Ground state of 12 particles with the Yukawa repulsion exp(−2r)/r on a spherical cap

12 identical classical particles lie on the part z ≥ −1/2 of the sphere ρ² + z² = 1 (ρ is the distance from the z axis). Each of the 66 pairs adds v = exp(−2r)/r, with r the straight-line distance. Enclose the lowest energy E₀ over all configurations.

Bounds are rounded outwards (lower ones down, upper ones up). Gaps come from the printed bounds.

The tangent in r² at r = 1.48 gives v ≥ 0.10433 − 0.03165r² (rounded outwards). All points lie in a ball of squared radius 1, so Σ_pairs r² ≤ 144, and E₀ ≥ 2.32. A regular 12-gon at ρ = 1 has the distances 0.518, 1, 1.414, 1.732, 1.932, 2. Unrounded, they give v = 0.6861, 0.1353, 0.04179, 0.01807, 0.01087, 0.009158, so E₀ ≤ 10.77.

The best of 600 numerical descents (point group Cs), with its particles grouped by place on the meridian, and with distances and energies from the unrounded positions:
particles | ρ | z | azimuths φ (°) | nearest r | Σv within
1 | 0.016 | 1 | 151 | 1.034 | 0
5 | 0.88 to 0.9 | 0.45 to 0.48 | 7 80 151 222 294 | 0.98 to 1.04 | 0.6985
6 | 0.866 | −0.5 | 0 59 120 181 242 301 | 0.85 to 0.87 | 1.4806
Pairs between rows add 0.6065 (1 with 2), 0.1084 (1 with 3), 1.5080 (2 with 3). The total, verified and rounded up, gives E₀ ≤ 4.402.

Let K(x, x′) = Σ_m K_m(s, s′) cos m(φ − φ′), s being the place on the meridian. If each K_m is a positive semidefinite form in a few functions of s, then Σ_ij K, with i = j included, is a sum of squares. Subtracting it and sharing the one-body terms among the pairs gives E₀ ≥ 66 min [v − 2K(x, x′) + W(x) + W(x′)] with W = −K(x, x)/11. With functions adapted to the trial configuration above, a semidefinite program picks K at sampled positions, and the minimum is then bounded rigorously on small cells that cover all positions. Its dual, the relaxed optimum, is a pair distribution that no configuration need have. The table gives its (uncertified) particle count and mean z in zones cut midway between the rows above. Gaps are relative to 12a|v′(a)| = 5.76, with a = 0.929 the median nearest distance.
functions for m = 0, 1, … | relaxed optimum | lower bound | gap | seconds
3 2 1 | 0.89 at 0.99, 3.59 at 0.58, 7.52 at −0.41 | 3.22 | 21% | 7.6
4 3 2 1 | 0.38 at 0.94, 5.27 at 0.55, 6.35 at −0.48 | 4.011 | 6.8% | 6.4
6 4 3 3 2 1 | 0.96 at 0.98, 5.57 at 0.43, 5.47 at −0.49 | 4.319 | 1.4% | 5.5
8 6 5 5 4 3 2 2 | 1 at 1, 5.47 at 0.43, 5.53 at −0.5 | 4.340 | 1.1% | 6.8
10 8 8 7 6 6 5 4 3 3 2 1 | 1 at 1, 5.47 at 0.43, 5.53 at −0.5 | 4.347 | 0.95% | 11

A harmonic costs nothing on a thin ring where its own sum vanishes. On the trial's largest row, the unrounded angles give Σ_ij cos m(φ − φ′) = 0.01, 1×10⁻⁶, 1×10⁻⁸, 7×10⁻⁵, 0.13, 35.63, 0.25, 0.0006, 6×10⁻⁶, 0.002, 0.61 for m = 1 to 11. Of the best kernel's gap of 0.055 (with shares from unrounded values), 58% is the trial's Σ_ij K, led by m = 0 (41%), m = 5 (11%) and m = 10 (4%). Passing from sampled positions to whole cells loses 1%, and the rest is pairs above the minimum.

The number n of particles with z > 0 is 6 in the trial and 6.47 in the best kernel's relaxed optimum. Once n is fixed, pairs with two, one or no particles there can have separate minima. For n = 6 a new kernel gives 15 × 0.055906 + 36 × 0.069314 + 15 × 0.069311 ≥ 4.373. One more kernel is made for n = 0 to 5 together and one for n = 7 to 12 together (38 s in all), and each n takes the best bound from any kernel, the earlier ones included:
n | E, at least
0 to 3 | 4.572
4 | 4.518
5 | 4.447
6 | 4.373
7 | 4.380
8 | 4.460
9 to 12 | 4.523
Bounds above 4.402 rule out all but n = 6 and 7 for a ground state. In all, 4.373 ≤ E₀ ≤ 4.402, a gap of 0.50% against the tangent's 36%.